Ground-state bootstrap of coupled anharmonic modes

On the whole of ℝ², with ħ = 1, H = 0.5p_x² + 0.25p_y² + V and
  V = x² + 0.5x⁴ − 0.5y² + 0.1y⁴ + 0.5x²y² − 0.5xy + 0.1y.
Bound the ground energy E₀ on both sides.

Bounds, including derived ones, are rounded outwards (lower ones down, upper ones up). Widths, growth factors and percentages come from the printed numbers, and keep two significant digits.

The partial derivatives of V are
  V_x = 2x³ + xy² + 2x − 0.5y
  V_y = x²y + 0.4y³ − 0.5x − y + 0.1
Stationarity, ⟨[H, O]⟩ = 0, gives
  O = xp_x: ⟨p_x²⟩ = 2⟨x⁴⟩ + ⟨x²y²⟩ + 2⟨x²⟩ − 0.5⟨xy⟩
  O = yp_y: ⟨p_y²⟩ = 2⟨x²y²⟩ + 0.8⟨y⁴⟩ − ⟨xy⟩ − 2⟨y²⟩ + 0.2⟨y⟩
  O = p_x: 2⟨x³⟩ + ⟨xy²⟩ + 2⟨x⟩ − 0.5⟨y⟩ = 0
  O = p_y: ⟨x²y⟩ + 0.4⟨y³⟩ − 0.5⟨x⟩ − ⟨y⟩ + 0.1 = 0
So E₀ = ⟨ε⟩, with ε = 1.5x⁴ + 1.5x²y² + 0.3y⁴ + 2x² − xy − y² + 0.15y.

Every state has ⟨O†O⟩ ≥ 0, and the ground state also has ⟨O†[H, O]⟩ ≥ 0, as O cannot lower its energy. For O = ∂_x + W, with a polynomial W, these are ⟨P⟩ ≥ 0 and ⟨N⟩ ≥ 0, where
  P = xV_x + W² − W_x, N = ½V_xx − 2WV_x + 0.5W_x² + 0.25W_y², and likewise in the other variables, with their own ⟨p²⟩ from above as the first term of P.

From below:
  O = ∂_x + 2.1x − 0.2y: P₁ = 2x⁴ + x²y² + 6.41x² − 1.34xy + 0.04y² − 2.1
  O = ∂_y + 0.5 − 0.2x + 0.2y − 0.4x² − 0.2y²: P₂ = 0.16x⁴ + 2.16x²y² + 0.84y⁴ + 0.16x³ − 0.16x²y + 0.08xy² − 0.08y³ − 0.36x² − 1.08xy − 2.16y² − 0.2x + 0.8y + 0.05
  ε − 0.5P₁ − 0.25P₂ = 0.46x⁴ + 0.46x²y² + 0.09y⁴ − 0.04x³ + 0.04x²y − 0.02xy² + 0.02y³ − 1.115x² − 0.06xy − 0.48y² + 0.05x − 0.05y + 1.0375
This equals 0.34 + vᵀGv, where the positive pivots of G's Gaussian elimination show that it is a sum of squares:
  v = (y², xy, x², y, x, 1), G = [0.09, 0, 0.2, 0.01, −0.00925, −0.244; 0, 0.06, 0, −0.00075, −0.00058, −0.0263; 0.2, 0, 0.46, 0.02058, −0.02, −0.559; 0.01, −0.00075, 0.02058, 0.008, −0.0037, −0.025; −0.00925, −0.00058, −0.02, −0.0037, 0.003, 0.025; −0.244, −0.0263, −0.559, −0.025, 0.025, 0.6975], pivots ≈ 0.090, 0.060, 0.016, 0.0067, 0.0010, 0.0063
Hence E₀ ≥ 0.34.

From above:
  O = ∂_x + 2.29x − 0.17y: N₃ = −9.16x⁴ + 0.68x³y − 4.58x²y² + 0.34xy³ − 6.16x² + 2.97xy + 0.33y² + 3.629275
  O = ∂_y − 0.17x + 1.21y: N₄ = 0.34x³y − 2.42x²y² + 0.136xy³ − 0.968y⁴ + 0.33x² + 0.87xy + 3.02y² + 0.034x − 0.242y − 0.119525
  −ε − 0.23N₃ − 0.34N₄ + 0.04V_x + 0.03V_y = 0.6068x⁴ − 0.272x³y + 0.3762x²y² − 0.12444xy³ + 0.02912y⁴ + 0.08x³ + 0.03x²y + 0.04xy² + 0.012y³ − 0.6954x² + 0.0211xy − 0.1027y² + 0.05344x − 0.11772y − 0.79109475
This equals −1.14 + vᵀGv:
  v = (y², xy, x², y, x, 1), G = [0.02912, −0.06222, 0.089, 0.006, 0.001, −0.064; −0.06222, 0.1982, −0.136, 0.019, −0.031, 0.046; 0.089, −0.136, 0.6068, 0.046, 0.04, −0.4; 0.006, 0.019, 0.046, 0.0253, −0.03545, −0.05886; 0.001, −0.031, 0.04, −0.03545, 0.1046, 0.02672; −0.064, 0.046, −0.4, −0.05886, 0.02672, 0.34890525], pivots ≈ 0.029, 0.065, 0.29, 0.0085, 0.023, 0.016
Hence E₀ ≤ 1.14.

Give weight 1 to x and y and weight 2 to each momentum. Both conditions, for all O up to a total weight, and stationarity, for products of two such O, form a semidefinite program in the moments. Its least and greatest ⟨H⟩ bound E₀, and its duals are checked exactly. The width between the bounds is relative to the zero-point energy, E₀ − min V ≈ 1.54.

constraints | free moments | lower | upper | width | seconds
⟨V⟩ with position moments only | 14 | −0.8567 | none | — | 0.02
weight 2, without ⟨O†[H, O]⟩ ≥ 0 | 11 | 0.37 | none | — | 0.03
weight 2 (8 operators) | 17 | 0.37 | 0.98 | 0.40 | 0.04
weight 3 (16 operators) | 35 | 0.663 | 0.86 | 0.13 | 0.1
weight 4 (30 operators) | 52 | 0.68191 | 0.705 | 0.015 | 0.5
weight 5 (50 operators) | 85 | 0.6822022 | 0.68231 | 7.0×10⁻⁵ | 3
weight 6 (80 operators) | 115 | 0.68220488 | 0.68220493 | 3.2×10⁻⁸ | 15

Trial states give E₀ ≤ 0.699 (Hartree product) and E₀ ≤ 0.68220490 (44 oscillator states a variable). The bootstrap's upper bound passes the first at weight 5.

With constraints left out at weight 5, each bound's distance from the opposite end of the best interval, [0.68220488, 0.68220490], grows by the factor in brackets:

restriction | lower | upper
no O above weight 2 mixes variables | 0.6776 (×1700) | 0.742 (×570)
⟨O†O⟩ only without momenta | 0.682160 (×17) | 0.6865 (×41)
⟨O†[H, O]⟩ ≥ 0 only to weight 4, stationarity kept | 0.68191 (×110) | 0.705 (×220)
no O of weight 5 acts on x | 0.682174 (×11) | 0.6891 (×66)
no O of weight 5 acts on y | 0.68193 (×100) | 0.703 (×200)

The same constraints bound other means. The further columns are uncertified.

mean of | certified at weight 5 | a loose optimum at weight 2, without ⟨O†[H, O]⟩ ≥ 0 | Hartree product state
x | [−0.08636, −0.08625] | −0.00067 | −0.10
y | [−0.9044, −0.9032] | −0.056 | −1.00
x² | [0.24236, 0.24238] | 0.26 | 0.24
y² | [1.49058, 1.49121] | 2.11 | 1.53
xy | [0.12746, 0.12752] | 0.22 | 0.10
x⁴ | [0.16903, 0.16906] | 0.29 | 0.16
p_x² | [1.09753, 1.09760] | 1.05 | 1.11

The variance of y is at least 0.672, so the dipole sum rule makes its polarizability at least 8 × 0.672² ≥ 3.612. A Gaussian with variances 0.22 and 0.33, centred at (−0.11, −1.1), gives E₀ ≤ 0.7273, above the best upper bound by 2.9% of the zero-point energy. The harmonic approximation min V + ½Σω, with min V ≈ −0.857 and ω ≈ 1.07, 2.21, gives 0.783, which is provably too high.